Umbrella motion of difluoroalumane

Let x measure the pyramidal distortion at Al in difluoroalumane (SMILES [F][AlH][F]), as mass-weighted distance from planarity along a relaxed path, in units of 0.95 √u Å. In cm⁻¹, on the whole line,

H = −18.7 d²/dx² + V, V = 3454x² − 300x⁴ + 50x⁶.

V was fitted to CCSD(T)/def2-TZVPP energies for |x| ≤ 1.4 (rms error under 0.5 cm⁻¹); the rounded numbers define H. Bound the lowest even and odd levels, E₀ and E₁, and their difference δ. All claims are about this model, not about experiment.

Bounds, including derived ones and any figure marked "at most", are rounded outwards (lower ones down, upper ones up). Widths, ratios and the percentage come from the printed numbers.

V has a single minimum, at x = 0, with harmonic quantum 508.3. A tangent to V as a function of x² is an oscillator that lies under it:

V ≈ −0.09 + 3004.03x² + (0.01 + 50x²)(x² − 3.0001)².

Dropping the last term gives E₀ ≥ 236.9, from −0.09 + √(18.7·3004.03). That falls short of the best upper bound below by 6.3% of the zero-point energy, 253.0. The tangent at x² = 3.001 gives E₁ ≥ 710.1, from −0.90 + 3√(18.7·3004.3).

Bazley and Fox keep part of what was dropped: R² ≥ RPR for any projector P. For that take

V = −2403.7 + 3647.5x² + (130 + 50x²)(x² − 4.3)².

Its oscillator has states |n⟩ at −2403.7 + 261.167(2n + 1), and R = x² − 4.3 has ⟨n|R|n⟩ = 0.03580(2n + 1) − 4.3 and ⟨n + 2|R|n⟩ = 0.03580√((n + 1)(n + 2)). The rest of V is 130R² + 50(xR)². With P on the first N states of a given parity (in the last square, on x times those), only finitely many levels move. For N = 1, R|0⟩ = −4.264|0⟩ + 0.05063|2⟩ and xR|1⟩ = −0.7933|0⟩ − 1.093|2⟩ + 0.03319|4⟩, so the even block is

[252.8, 15.3, −1.3; 15.3, −1037.8, −1.8; −1.3, −1.8, −53.1],

with lowest eigenvalue at least −1038; the first unmoved even level is 991.5. The smaller of the two bounds E₀, and is still below the tangent bound. Upper ends in the table are Ritz values in the same N + 2 states.

N | E₀ | E₁ | δ | width/final δ | time
1 | [−1038, 253] | [−520, 757] | [−773, 1795] | 5.1 | 10 ms
2 | [55, 253] | [571, 757] | [318, 702] | 0.76 | 7 ms
3 | [252.9519014, 252.9519049] | [756.510536, 756.510554] | [503.55863, 503.55866] | 6.0×10⁻⁸ | 10 ms
4 | [252.951904808, 252.951904813] | [756.510553222, 756.510553233] | [503.55864, 503.55865] | 2.0×10⁻⁸ | 10 ms

The two brackets separate at N = 2. At N = 2 the lower bound on E₀ is off by at most 200 and the upper one by at most 0.049. The last row also gives E₂ in [1255.4795, 1255.4796] and E₃ in [1750.0723, 1750.0725]. So the fundamental of difluoroalumane is 0.9907 times the harmonic one, and the next spacing, in [498.96894, 498.96905], is provably smaller than δ.

With the same V and other masses, and R chosen afresh for each:

change | kinetic coefficient | N | E₀ | δ | lower end/503.55864
D for H throughout | 12.4 | 4 | [206.158, 206.159] | [410.75, 410.76] | 0.816
T for H throughout | 10.2 | 4 | [187.044, 187.045] | [372.79, 372.80] | 0.740

Gaps and ratios use the printed bounds unless stated. Intermediate decimals and uncertified values are each rounded from full precision. The final bounds are the row N = 4, and the worked block is the row N = 1.